Bound states of a waveguide junction with four leads

· · · A · · · ·
· · B C · · ↑ ·
· · · D E F G →
← H I J · K · ·
· L · ↓ · · · ·

The lettered columns are 1, 2, 2, 1, 1 and 1 wide, and the rows, from the top, 2, 1, 1, 1 and 2 high. Each arrow continues its row or column to infinity. With hard walls, bound the eigenvalues λₙ of −∇² below the continuum.

Bounds are rounded outwards (lower ones down, upper ones up). Gaps and binding energies come from the printed numbers.

The leads are 1 and 2 wide, so the continuum's edge is π²/4 = 2.467401. Hersch's method gives each shared border its own number p, and adds p∫ψ² over that border to the energy on one side and −p∫ψ² on the other, which changes nothing in total. Each piece then separates into intervals with these Robin coefficients at their ends (∞ at walls), and λ₁ is at least the lowest piece's level. The table gives each interval's two coefficients and its ground state, with rounded constants and coordinates measured within the piece, and adds up the exact levels, each rounded down.

piece | x ends: ground state | y ends: ground state | level ≥
A | (∞, ∞): sin(πx/2) | (−0.7, ∞): sinh(0.570(2−y)) | 2.467 − 0.326 = 2.141
B | (∞, −2.7): sinh(2.70x) | (∞, ∞): sin(πy) | −7.290 + 9.869 = 2.579
C | (2.7, ∞): sin(1.34(2−x)) | (−0.2, 0.7): cos(0.555y + 0.35) | 1.796 + 0.307 = 2.103
D | (∞, 2.7): sin(1.34x) | (0.1, 0.2): cos(0.539y − 0.18) | 1.796 + 0.290 = 2.086
E | (−2.7, 1.9): cosh(2.70(1−x) + 0.87) | (∞, ∞): sin(πy) | −7.313 + 9.869 = 2.556
F | (−1.9, 1.9): exp(−1.9x) | (2.8, ∞): sin(2.43(1−y)) | −3.610 + 5.892 = 2.282
G | (−1.9, 2.78): sinh(1.88(1−x) + 0.82) | (∞, 2.78): sin(2.42y) | −3.547 + 5.877 = 2.330
H | (2.78, −1.9): sinh(1.88x + 0.82) | (2.7, ∞): sin(2.41(1−y)) | −3.547 + 5.819 = 2.272
I | (1.9, −2.7): cosh(2.70x + 0.87) | (∞, ∞): sin(πy) | −7.291 + 9.869 = 2.578
J | (2.7, ∞): sin(1.34(2−x)) | (0.58, −0.1): cos(0.602y − 0.77) | 1.796 + 0.362 = 2.158
K | (∞, ∞): sin(πx) | (∞, −2.8): sinh(2.78y) | 9.869 − 7.720 = 2.149
L | (∞, ∞): sin(πx) | (∞, −2.7): sinh(2.70y) | 9.869 − 7.290 = 2.579

The leads at G and H, with p = −2.78, have π² − 2.78² ≥ 2.141 and the lead at J, with p = −0.58, has π²/4 − 0.58² ≥ 2.131. So λ₁ ≥ 2.086.

Cutting off a lead 1.5 widths down with a Robin wall of coefficient κ leaves a tail that costs at least its threshold minus κ². So λₙ is at least the smaller of that and the cut region's n-th level, which finite elements bound by Lehmann–Goerisch. The same functions, with tails that decay at the rate κ, give upper bounds. Binding is the edge minus the upper bound.

n | widest lead's κ | lower | upper | binding/edge | gap/binding
1 | 0.3886 | 2.31625 | 2.31633 | 6.12% | 0.053%

Neumann cuts at the arrows' tails (Robin ones in narrower leads) leave level 2 at or above 3.098, so exactly one level lies below the edge. The maps give the trial probabilities in percent (uncertified).

n = 1, with 23% in the leads:
 ·  ·  7  ·  ·  ·
 · <1 19  ·  ·  ·
 ·  · 27 <1 <1 <1
<1 <1 24  · <1  ·
<1  ·  ·  ·  ·  ·